H in a slab of width 20 and in a magnetic field of 0.1, m = −1: a short moment bootstrap, with its complete proof

An electron moves at distance r from a nucleus of charge 1 fixed at the origin. A magnetic field of strength 0.1 is parallel to z. In the symmetric gauge, and with spin left out, it adds 0.1²/8 times the squared distance from the axis, and 0.1/2 times the angular momentum about it. A hard wall confines it to −5 ≤ z ≤ 15. E is the lowest level with angular momentum −1 about the z axis. In atomic units
  H = −∇²/2 + V, with V = −1/r + (r² − z²)/800 − 1/20.
A large variational calculation gives E ≈ −0.145362 (computed). The task is to bound E from below without a basis set, by a proof that can be checked by hand.

The configurations are |z| ≤ r with −5 ≤ z ≤ 15. The lowest state is unique and has no nodes beyond those that its symmetry forces, so it is χ times a function of r and z, where χ = x − iy. As ∇²χ = 0, ∇²(χf) = χΔf, where Δf = ∇²f + 2∇χ·∇f/χ. Then
  |∇r|² = 1, |∇z|² = 1, ∇r·∇z = z/r, Δr = 4/r, Δz = 0.

Let ψ be the lowest state, ⟨X⟩ the mean of X with weight |ψ|², and g = ∇ ln(ψ/χ). For any function f, ⟨f(H − E)⟩ = 0, which after integrating by parts reads
  ⟨f|g|²/2 + f(V − E) − Δf/4⟩ = 0.
For any vector field Y, integrating by parts gives
  ⟨Y·g + div Y/2⟩ = 0,
where div includes the weight |χ|², so that div(h∇v) = ∇h·∇v + hΔv. Here Y and ∇f must stay bounded near the charges, have no jumps, and grow at most like a power, so that no boundary term is left. The bootstrap keeps a few of these identities, forgets that they come from a wave function, and allows any probability distribution of the configuration and of g that satisfies them. The bound is the lowest energy of any allowed distribution. An identity that this distribution already satisfies can't improve it alone. One that it violates may not either, if other distributions tie with it. To prove a bound, add the identities with multipliers, so that f and Y become sums. Completing the square in g gives
  ⟨f(V − E) − Δf/4 + div Y/2 − |Y|²/(2f)⟩ ≤ 0, provided that f ≥ 0.
So if the function in these brackets is nowhere negative with E₀ in place of E, then (E − E₀)⟨f⟩ ≥ 0, and E ≥ E₀. “Proved” means that this was verified rigorously for all configurations by Bernstein subdivision. Proved bounds are rounded outwards. Limits are for ε → 0⁺, and a vanishing probability can still add to a mean that is large there. The distributions are rounded, so they meet even the kept identities only to within about 3% of their terms.

Each round scans a list of 18 simple identities for single additions, taking each f with its matching Y. It also looks for groups, by adding all the identities up to some degree and, if they gain, dropping the least useful in turn. It sets aside additions that gain too little, are numerically doubtful, or would bring more than 6 new identities or 11 in all. Of the rest it keeps the one with the largest estimate of ln(old gap/new gap)/(n + 1), even if another has a better bound. Here n is the number of identities added, and the gap is to the computed E. Any other additions shown are picked afterwards, and only if their bounds are worse and don't nearly tie. The tests on the distributions also come afterwards, and play no part in the choice.

Start with (1) and (2):
  (1) f = 1: ⟨|g|²⟩/2 − ⟨1/r⟩ + ⟨r² − z²⟩/800 − 1/20 − E = 0.
  (2) Y = ∇r: ⟨∇r·g⟩ + 2⟨1/r⟩ = 0.
With f = 1 and Y = 0.5∇r, E ≥ −0.175 is proved.
The allowed distribution with the lowest energy is about this one (computed), which no wave function has:
  probability 1 at r = 5, z = 5 (along +z), with g = −0.5∇r
  probability 0.05ε at r = ε, z = 0 (at the origin, at 90° to +z), with g = −0.5∇r

Round 1. Some of the candidate identities, tested on this distribution with E = −0.175:
  (3) Y = z∇z: ⟨z∇z·g⟩ + 1/2 = 0.
    Here the left side is −2.50 + 0.50 ≈ −2.00.
  (4) Y = r∇r: ⟨r∇r·g⟩ + 5/2 = 0.
    Here the left side is −2.50 + 2.50 ≈ 0.00.
  (5) Y = r∇z: ⟨r∇z·g⟩ + ⟨z/r⟩/2 = 0.
    Here the left side is −2.50 + 0.50 ≈ −2.00.
  (6) f = r: ⟨r|g|²⟩/2 − ⟨1/r⟩ − 1 + ⟨r(r² − z²)⟩/800 − ⟨r⟩/20 − E⟨r⟩ = 0.
    Here the left side is 0.63 − 0.25 − 1.00 + 0 − 0.25 + 0.88 ≈ 0.01.
  (7) Y = ∇z: ⟨∇z·g⟩ = 0.
    Here the left side is −0.500.
Adding identities to those kept so far would give (computed):
  (3) and (4): E ≥ −0.1563
  (5): no gain (meaning under about 1% of what is left to gain)
  (3): E ≥ −0.1619
  (4) and (6): no gain
  (7): no gain
  (4): no gain
Keep (3) and (4). The optimum is near f = 1 and Y = (0.5 + 0.0168r)∇r − 0.0147z∇z.
The search goes on, and adds identities in one more round. A short proof is then sought for each round in turn, from the last back, and this is the latest round that gives one. The best bound proved along the way, by Bernstein subdivision, is E ≥ −0.1511, with f = 1 + 0.002r² and Y = (0.5003 + 0.012r + 0.003r²)∇r + (−0.0029z − 0.0021rz)∇z.

No short proof is found for E₀ = −0.158, so settle for E₀ = −0.16. Try larger and larger scales for the multipliers, rounding them to whole numbers one at a time and optimizing the rest again. The shortest proof found has f = 60 and Y = (30 + r)∇r − z∇z. Then
  Δf = 0
  div Y = 120/r + 4
  |Y|² = (30 + r)² − 2z²(30 + r)/r + z²
  U = f(V − E₀) − Δf/4 + div Y/2 = 0.075(r² − z²) + 8.6
No term of f is negative, so it remains to show that 2fU ≥ |Y|². Multiply by D = 20r, which is positive:
  2DU = 344r + 3r³ − 3rz²
  D|Y|² = 18000r + 1200r² − 1200z² + 20r³ − 20rz²
  N = D(2fU − |Y|²) = 2640r − 1200r² + 1200z² + 160r³ − 160rz²
First put r = 15v + w and z = 15v, with 0 ≤ v ≤ 1 and w ≥ 0. Then
  N = 39600v + 2640w − 36000vw − 1200w² + 72000v²w + 7200vw² + 160w³
Rounding each coefficient down gives N ≥ 40Q, where
  Q = 975v + 65w − 900vw − 30w² + 1800v²w + 180vw² + 4w³ = 3w(1 − v)(4 − 14v − w + 3vw)² + 27vw(1 − v)²(3 − w)² + 108v(3 − w)² + w(4 − 14v − w + 3vw)² + 90v²w²(1 − v) + 3v + w + vw + 2w² + 1166v²w + 2vw² + 345v³w + 78v²w²
For the remaining configurations put r = 5 − 5v + w and z = 5v − 5, with 0 ≤ v ≤ 1 and w ≥ 0. Then
  N = 13200 − 13200v − 1360w − 4000vw + 1200w² + 8000v²w − 2400vw² + 160w³
    = 150w(w − 4v)² + 600(1 − v²)(3 − w)² + 200(1 − v)²(27 + 10w + 3w²) + 2400(1 − v) + 240w + 10w³
In the final forms, every term is a product of squares and of factors that are nonnegative in the allowed ranges, so N ≥ 0 everywhere, and E ≥ −0.16.